Ground-state bootstrap of a Fermi–Pasta–Ulam–Tsingou chain with fixed ends

On the whole of ℝ², with ħ = 1, H = 0.25p_x² + 0.5p_y² + V and
  V = 0.25[x³ + (y − x)³ − y³] + [x⁴ + (y − x)⁴ + y⁴] − 0.25x².
Bound the ground energy E₀ on both sides.

Bounds, including derived ones, are rounded outwards (lower ones down, upper ones up). Widths and growth factors come from the printed numbers, and keep two significant digits.

Expanded, V = 2x⁴ − 4x³y + 6x²y² − 4xy³ + 2y⁴ + 0.75x²y − 0.75xy² − 0.25x². The partial derivatives of V are
  V_x = 8x³ − 12x²y + 12xy² − 4y³ + 1.5xy − 0.75y² − 0.5x
  V_y = −4x³ + 12x²y − 12xy² + 8y³ + 0.75x² − 1.5xy
Stationarity, ⟨[H, O]⟩ = 0, gives
  O = xp_x: ⟨p_x²⟩ = 16⟨x⁴⟩ − 24⟨x³y⟩ + 24⟨x²y²⟩ − 8⟨xy³⟩ + 3⟨x²y⟩ − 1.5⟨xy²⟩ − ⟨x²⟩
  O = yp_y: ⟨p_y²⟩ = −4⟨x³y⟩ + 12⟨x²y²⟩ − 12⟨xy³⟩ + 8⟨y⁴⟩ + 0.75⟨x²y⟩ − 1.5⟨xy²⟩
  O = p_x: 8⟨x³⟩ − 12⟨x²y⟩ + 12⟨xy²⟩ − 4⟨y³⟩ + 1.5⟨xy⟩ − 0.75⟨y²⟩ − 0.5⟨x⟩ = 0
  O = p_y: −4⟨x³⟩ + 12⟨x²y⟩ − 12⟨xy²⟩ + 8⟨y³⟩ + 0.75⟨x²⟩ − 1.5⟨xy⟩ = 0
So E₀ = ⟨ε⟩, with ε = 6x⁴ − 12x³y + 18x²y² − 12xy³ + 6y⁴ + 1.875x²y − 1.875xy² − 0.5x².

Every state has ⟨O†O⟩ ≥ 0, and the ground state also has ⟨O†[H, O]⟩ ≥ 0, as O cannot lower its energy. For O = ∂_x + W, with a polynomial W, these are ⟨P⟩ ≥ 0 and ⟨N⟩ ≥ 0, where
  P = 2xV_x + W² − W_x, N = ½V_xx − 2WV_x + 0.25W_x² + 0.5W_y², and likewise in the other variables, with their own ⟨p²⟩ from above as the first term of P.

From below:
  O = ∂_x − 0.1 + 2.3x − 0.6y + 0.2x² + 0.2xy − 0.1y²: P₁ = 16.04x⁴ − 23.92x³y + 24x²y² − 8.04xy³ + 0.01y⁴ + 0.92x³ + 3.68x²y − 2.2xy² + 0.12y³ + 4.25x² − 2.8xy + 0.38y² − 0.86x − 0.08y − 2.29
  O = ∂_y − 0.6x + 1.9y + 0.1x² − 0.2xy: P₂ = 0.01x⁴ − 4.04x³y + 12.04x²y² − 12xy³ + 8y⁴ − 0.12x³ + 1.37x²y − 2.26xy² + 0.36x² − 2.28xy + 3.61y² + 0.2x − 1.9
  ε − 0.25P₁ − 0.5P₂ = 1.985x⁴ − 4x³y + 5.98x²y² − 3.99xy³ + 1.9975y⁴ − 0.17x³ + 0.27x²y − 0.195xy² − 0.03y³ − 1.7425x² + 1.84xy − 1.9y² + 0.115x + 0.02y + 1.5225
This equals 1.04 + vᵀGv, where the positive pivots of G's Gaussian elimination show that it is a sum of squares:
  v = (y², xy, x², y, x, 1), G = [1.9975, −1.995, 1.9, −0.015, −0.13, −0.96; −1.995, 2.18, −2, 0.0325, 0.17, 0.94; 1.9, −2, 1.985, −0.035, −0.085, −0.91; −0.015, 0.0325, −0.035, 0.02, −0.02, 0.01; −0.13, 0.17, −0.085, −0.02, 0.0775, 0.0575; −0.96, 0.94, −0.91, 0.01, 0.0575, 0.4825], pivots ≈ 2.0, 0.19, 0.12, 0.017, 0.0090, 0.013
Hence E₀ ≥ 1.04.

Give weight 1 to x and y and weight 2 to each momentum. Both conditions, for all O up to a total weight, and stationarity, for products of two such O, form a semidefinite program in the moments. Its least and greatest ⟨H⟩ bound E₀, and its duals are checked exactly. The width between the bounds is relative to the zero-point energy, E₀ − min V ≈ 1.43.

constraints | free moments | lower | upper | width | seconds
⟨V⟩ with position moments only | 14 | −0.0233 | none | — | 0.01
weight 2, without ⟨O†[H, O]⟩ ≥ 0 | 11 | 1.10 | none | — | 0.01
weight 2 (8 operators) | 15 | 1.10 | 1.90 | 0.56 | 0.03
weight 3 (16 operators) | 33 | 1.4077 | 1.452 | 0.031 | 0.1
weight 4 (30 operators) | 50 | 1.410710 | 1.41107 | 2.5×10⁻⁴ | 0.3
weight 5 (50 operators) | 83 | 1.41072444 | 1.41072520 | 5.3×10⁻⁷ | 2
weight 6 (80 operators) | 113 | 1.41072446 | 1.41072448 | 1.4×10⁻⁸ | 11

Trial states give E₀ ≤ 1.55 (Hartree product) and E₀ ≤ 1.41072447 (44 oscillator states a variable). The bootstrap's upper bound passes the first at weight 3.

With constraints left out at weight 4, each bound's distance from the opposite end of the best interval, [1.41072446, 1.41072447], grows by the factor in brackets:

restriction | lower | upper
no product of two momenta | 1.41060 (×8.6) | 1.41125 (×1.5)
no O above weight 2 mixes variables | 1.397 (×950) | 1.445 (×99)
⟨O†O⟩ only without momenta | 1.07 (×24000) | 1.453 (×120)
no O of weight 4 acts on x | 1.4096 (×78) | 1.430 (×56)
no O of weight 4 acts on y | 1.4089 (×130) | 1.439 (×82)

The same constraints bound other means. The further columns are uncertified.

mean of | certified at weight 4 | a loose optimum at weight 2, without ⟨O†[H, O]⟩ ≥ 0 | Hartree product state
x | [0.01583, 0.01610] | 0.017 | 0.029
y | [0.00237, 0.00265] | 0.0021 | −0.00095
x² | [0.19563, 0.19587] | 0.23 | 0.15
y² | [0.24064, 0.24088] | 0.30 | 0.20
xy | [0.07036, 0.07054] | 0.075 | 0 within 10⁻⁴
x⁴ | [0.10584, 0.10595] | 0.094 | 0.066
p_x² | [1.45948, 1.45992] | 1.18 | 1.64

The covariance of x and y is in [0.07031, 0.07051], so they are correlated. The variance of x is at least 0.195, so the dipole sum rule makes its polarizability at least 8 × 0.195² ≥ 0.304. The harmonic approximation min V + ½Σω, with min V ≈ −0.023 and ω ≈ 0.72, 1.36, gives 1.017, which is provably too low.